Three different atoms in a one-dimensional trap

Atoms A, B and C of masses 4, 1 and 2 move on a continuous line, each in a harmonic trap with ħ = ω = 1. Pairs repel by gδ(x − x′), with g(AB) = 10, g(AC) = 10 and g(BC) = 0.5. E is the second level of odd parity of the internal motion, without the centre of mass's ½.

Bounds are rounded outwards (lower ones down, upper ones up). Gaps come from the printed numbers.

In mass-scaled coordinates this is a plane oscillator, where a pair of reduced mass μ makes a δ line of strength γ = g√μ: 10√(4/5) = 8.9443 for AB, 10√(4/3) = 11.547 for AC and 0.5√(2/3) = 0.40825 for BC. Each ordering fills a wedge of angle φ, with cos²φ = (4/5) × (4/3)/4² = 1/15 (75.037°) for BAC, cos²φ = (4/5) × (2/3)/1² = 8/15 (43.089°) for ABC and cos²φ = (4/3) × (2/3)/2² = 2/9 (61.874°) for ACB. Free levels are 2, 2, 4, 4, 4, 4, 6, 6, …, and hard cores on all three pairs give 1 + 180°/61.874° in ACB, so 2 ≤ E ≤ 3.910.

In the free states with (1, 0) and (0, 1) quanta along and across AB, √π V = 8.9443 × [[1, 0], [0, 0]] + 11.547 × [[1/15, 0.2494], [0.2494, 14/15]] + 0.40825 × [[8/15, −0.4989], [−0.4989, 7/15]] ≈ [[9.932, 2.676], [2.676, 10.968]], with eigenvalues 7.724 and 13.176, so first order estimates 2 + 13.176/√π = 9.434, beyond even the hard-core value.

Weinstein weakens each line by letting it act on only n Hermite modes. With G their free resolvent, each negative eigenvalue of 1/γ + G(ε) is a level lifted above ε. Take ε = 3.22 and the mode x exp(−x²/2), which leaves 1.72 for the motion across. On one line G = Γ(−0.61)/2Γ(−0.11) = 0.1906. Between lines whose directions differ by θ, √π G = Σⱼ C(2j, j) 4⁻ʲ cos²ʲ⁻¹θ (cos²θ − 2j sin²θ)/(2j + 2 − ε):
AB and AC, θ = 75.037°: √(1/15) × [−1/1.22 − (9/10)/0.78 − (11/120)/2.78 − (83/10800)/4.78 − 0.000600/6.78 + …], so the whole series gives G = −0.2925
AB and BC, θ = 43.089°: √(8/15) × [−1/1.22 − (1/5)/0.78 − (4/15)/2.78 − (136/675)/4.78 − (448/3375)/6.78 + …], so G = −0.5160
AC and BC, θ = 180° − 61.874°: −√(2/9) × [−1/1.22 − (2/3)/0.78 − (13/54)/2.78 − (50/729)/4.78 − (35/1944)/6.78 + …], so G = 0.4730.
On AB, AC and BC, 1/γ + G = [[0.1118 + 0.1906, −0.2925, −0.5160], [−0.2925, 0.0866 + 0.1906, 0.4730], [−0.5160, 0.4730, 2.4495 + 0.1906]], with eigenvalues −0.0031, 0.367 and 2.86. Of two free levels under 3.22, one can stay, so E ≥ 3.22. At 3.27, [[0.348, −0.299, −0.511], [−0.299, 0.322, 0.481], [−0.511, 0.481, 2.685]] lifts zero of two, too few.

Rayleigh–Ritz with polynomials in each wedge's polar coordinates gives upper bounds. Gaps are relative to the shift from 2, about 1.26.
n | trial functions | lower | upper | gap | time
1 | hard cores | 3.22 | 3.91 | 55% | 0.12 s
2 | 18 | 3.253 | 3.273 | 1.6% | 0.15 s
4 | 60 | 3.25579 | 3.25615 | 0.029% | 0.19 s
8 | 126 | 3.256061 | 3.256110 | 0.0039% | 0.24 s
16 | 270 | 3.2561011 | 3.2561089 | 0.00062% | 0.47 s
32 | 432 | 3.2561075 | 3.2561089 | 0.00011% | 1.0 s
So 3.2561075 ≤ E ≤ 3.2561089. Eight modes give 3.017 without AB (whose trial ⟨V⟩ is 0.078), 3.035 without AC (whose trial ⟨V⟩ is 0.063) and 3.255 without BC (whose trial ⟨V⟩ is 0.0002).

The same methods enclose the other low levels of this symmetry.
level | free | bounds (lower at n = 8) | all cores hard
lowest | 2 | [2.883534, 2.883598] | 1 + 180°/75.037° ≈ 3.399 in BAC
third | 4 | [4.388318, 4.388326] | 1 + 180°/43.089° ≈ 5.177 in ABC
fourth | 4 | [4.84145, 4.84167] | 3 + 180°/75.037° ≈ 5.399 in BAC
fifth | 4 | [5.22518, 5.22538] | 1 + 360°/75.037° ≈ 5.798 in BAC
sixth | 4 | [5.588697, 5.588699] | 3 + 180°/61.874° ≈ 5.909 in ACB

Scaling all couplings:
g(AB), g(AC), g(BC) | lower at n = 16 | upper
1, 1, 0.05 | 2.5328917 | 2.5328925
5, 5, 0.25 | 3.1193828 | 3.1193885
20, 20, 1 | 3.3277016 | 3.3277108
100, 100, 5 | 3.667864 | 3.667877